Three-spin clusters in a Heisenberg magnet on a square pyramid

Site i has spin sᵢ and spin vector Sᵢ (ħ = 1). Enclose the lowest eigenvalue E₀ of
  (a) H = 2S₁·S₂ + 5S₁·S₄ + 2S₁·S₅ + 5S₂·S₃ + 2S₂·S₅ + 2S₃·S₄ + 2S₃·S₅ + 2S₄·S₅, with all spins 1/2
  (b) H = S₁·S₂ + S₁·S₄ + S₁·S₅ + S₂·S₃ + S₂·S₅ + S₃·S₄ + S₃·S₅ + S₄·S₅, with all spins 1/2
  (c) H = 2S₁·S₂ + 2S₁·S₄ + S₁·S₅ + 2S₂·S₃ + S₂·S₅ + 2S₃·S₄ + S₃·S₅ + S₄·S₅, with all spins 1/2
  (d) H = 3S₁·S₂ + 3S₁·S₄ + 2S₁·S₅ + 3S₂·S₃ + 2S₂·S₅ + 3S₃·S₄ + 2S₃·S₅ + 2S₄·S₅, with all spins 1/2

Bounds are rounded outwards (lower ones down, upper ones up). Percentages come from the rounded numbers as printed.

(a) Giving each term its own lowest eigenvalue, E₀ ≥ −33/2. On the doublets of three spins ½, the swaps 2Sᵢ·Sⱼ + ½ act as reflections in mirrors 60° apart. So a cluster with couplings u, v, w has the levels −(u + v + w)/4 ± R/2, with R² = u² + v² + w² − uv − uw − vw, and a quartet at (u + v + w)/4. Split H into these parts:
  2S₁·S₂ + 3S₁·S₄ has R² = 4 + 9 − 6 = 7, minimum −5/4 − √7/2
  2S₁·S₄ + 2S₁·S₅ + 2S₄·S₅ has R² = 4 + 4 + 4 − 4 − 4 − 4 = 0, minimum −3/2
  3S₂·S₃ + 2S₃·S₄ has R² = 9 + 4 − 6 = 7, minimum −5/4 − √7/2
  2S₂·S₃ + 2S₂·S₅ + 2S₃·S₅ has R² = 0, minimum −3/2
The shared terms add up: 3 + 2 = 5 for S₁·S₄, S₂·S₃. So E₀ ≥ −11/2 − √7 ≥ −8.1458.

For an upper bound, take 4a − b, where a = (1,4)(2,3), b = (1,2)(3,4) are products of singlets (↑↓ − ↓↑)/√2, with the free spin up. Between two of them, Sᵢ·Sⱼ is −3/4 or 3/4 times the overlap if their bonds link i to j in an odd or even number of steps, and otherwise 0. So
  ⟨a|H|a⟩ = (3/4)(−5 − 5) = −15/2
  ⟨a|b⟩ = −1/2, ⟨a|H|b⟩ = (−3/8)(−2 − 5 − 5 − 2) = 21/4
  ⟨b|H|b⟩ = (3/4)(−2 − 2) = −3
and ⟨H⟩ = [16·(−15/2) − 8·(21/4) − 3]/[16 − 8·(−1/2) + 1] = −55/7 ≤ −7.8571.

Hence −8.1458 ≤ E₀ ≤ −7.8571, a gap of 3.7% of the trial energy's depth below the spectrum's mean (at 0). Numerically (uncertified) E₀ ≈ −7.8589, so the lower bound has over 99% of the slack.

(b) Term by term, E₀ ≥ −6. Split H into these parts:
  (1/2)S₁·S₂ + (1/2)S₁·S₄ has R² = 1/4 + 1/4 − 1/4 = 1/4, minimum −1/2
  (1/2)S₁·S₂ + (1/2)S₁·S₅ + (1/2)S₂·S₅ has R² = 1/4 + 1/4 + 1/4 − 1/4 − 1/4 − 1/4 = 0, minimum −3/8
  (1/2)S₁·S₄ + (1/2)S₁·S₅ + (1/2)S₄·S₅ has R² = 0, minimum −3/8
  (1/2)S₂·S₃ + (1/2)S₃·S₄ has R² = 1/4, minimum −1/2
  (1/2)S₂·S₃ + (1/2)S₂·S₅ + (1/2)S₃·S₅ has R² = 0, minimum −3/8
  (1/2)S₃·S₄ + (1/2)S₃·S₅ + (1/2)S₄·S₅ has R² = 0, minimum −3/8
Here 1/2 + 1/2 = 1 for S₁·S₂, S₁·S₄, S₁·S₅, S₂·S₅, S₄·S₅, S₂·S₃, S₃·S₄, S₃·S₅. So E₀ ≥ −5/2 = −2.5.

For an upper bound, take the state with
  S₂ + S₄ (spin 1) and S₁ + S₃ (spin 1) coupled to spin 0, with scalar product −2
  S₅ᶻ = 1/2
In a group of sites at its largest spin p, Sᵢ acts as sᵢ/p times the group's spin, and an inner bond gives sᵢsⱼ. A bond between separate factors of the state gives ⟨Sᵢᶻ⟩⟨Sⱼᶻ⟩. This gives ⟨H⟩ = −1/2 − 1/2 − 1/2 − 1/2 = −2.

Hence −2.5 ≤ E₀ ≤ −2, a gap of 25% of the trial energy's depth below the spectrum's mean (at 0). Numerically E₀ ≈ −2.0000, so the lower bound has all of the slack.

(c) Term by term, E₀ ≥ −9. Split H into these parts:
  (3/2)S₁·S₂ + (3/2)S₁·S₄ has R² = 9/4 + 9/4 − 9/4 = 9/4, minimum −3/2
  (1/2)S₁·S₂ + (1/2)S₁·S₅ + (1/2)S₂·S₅ has R² = 0, minimum −3/8
  (1/2)S₁·S₄ + (1/2)S₁·S₅ + (1/2)S₄·S₅ has R² = 0, minimum −3/8
  (3/2)S₂·S₃ + (3/2)S₃·S₄ has R² = 9/4, minimum −3/2
  (1/2)S₂·S₃ + (1/2)S₂·S₅ + (1/2)S₃·S₅ has R² = 0, minimum −3/8
  (1/2)S₃·S₄ + (1/2)S₃·S₅ + (1/2)S₄·S₅ has R² = 0, minimum −3/8
Here 3/2 + 1/2 = 2 for S₁·S₂, S₁·S₄, S₂·S₃, S₃·S₄; 1/2 + 1/2 = 1 for S₁·S₅, S₂·S₅, S₄·S₅, S₃·S₅. So E₀ ≥ −9/2 = −4.5.

For an upper bound, take the state with
  S₂ + S₄ (spin 1) and S₁ + S₃ (spin 1) coupled to spin 0, with scalar product −2
  S₅ᶻ = 1/2
This gives ⟨H⟩ = 2·(−1/2) + 2·(−1/2) + 2·(−1/2) + 2·(−1/2) = −4.

Hence −4.5 ≤ E₀ ≤ −4, a gap of 13% of the trial energy's depth below the spectrum's mean (at 0). Numerically E₀ ≈ −4.0000, so the lower bound has all of the slack.

(d) Term by term, E₀ ≥ −15. Split H into these parts:
  2S₁·S₂ + 2S₁·S₄ has R² = 4 + 4 − 4 = 4, minimum −2
  S₁·S₂ + S₁·S₅ + S₂·S₅ has R² = 1 + 1 + 1 − 1 − 1 − 1 = 0, minimum −3/4
  S₁·S₄ + S₁·S₅ + S₄·S₅ has R² = 0, minimum −3/4
  2S₂·S₃ + 2S₃·S₄ has R² = 4, minimum −2
  S₂·S₃ + S₂·S₅ + S₃·S₅ has R² = 0, minimum −3/4
  S₃·S₄ + S₃·S₅ + S₄·S₅ has R² = 0, minimum −3/4
Here 2 + 1 = 3 for S₁·S₂, S₁·S₄, S₂·S₃, S₃·S₄; 1 + 1 = 2 for S₁·S₅, S₂·S₅, S₄·S₅, S₃·S₅. So E₀ ≥ −7.

For an upper bound, take the state with
  S₁ + S₃ (spin 1) and S₂ + S₄ (spin 1) coupled to spin 0, with scalar product −2
  S₅ᶻ = 1/2
This gives ⟨H⟩ = 3·(−1/2) + 3·(−1/2) + 3·(−1/2) + 3·(−1/2) = −6.

Hence −7 ≤ E₀ ≤ −6, a gap of 17% of the trial energy's depth below the spectrum's mean (at 0). Numerically E₀ ≈ −6.0000, so the lower bound has all of the slack.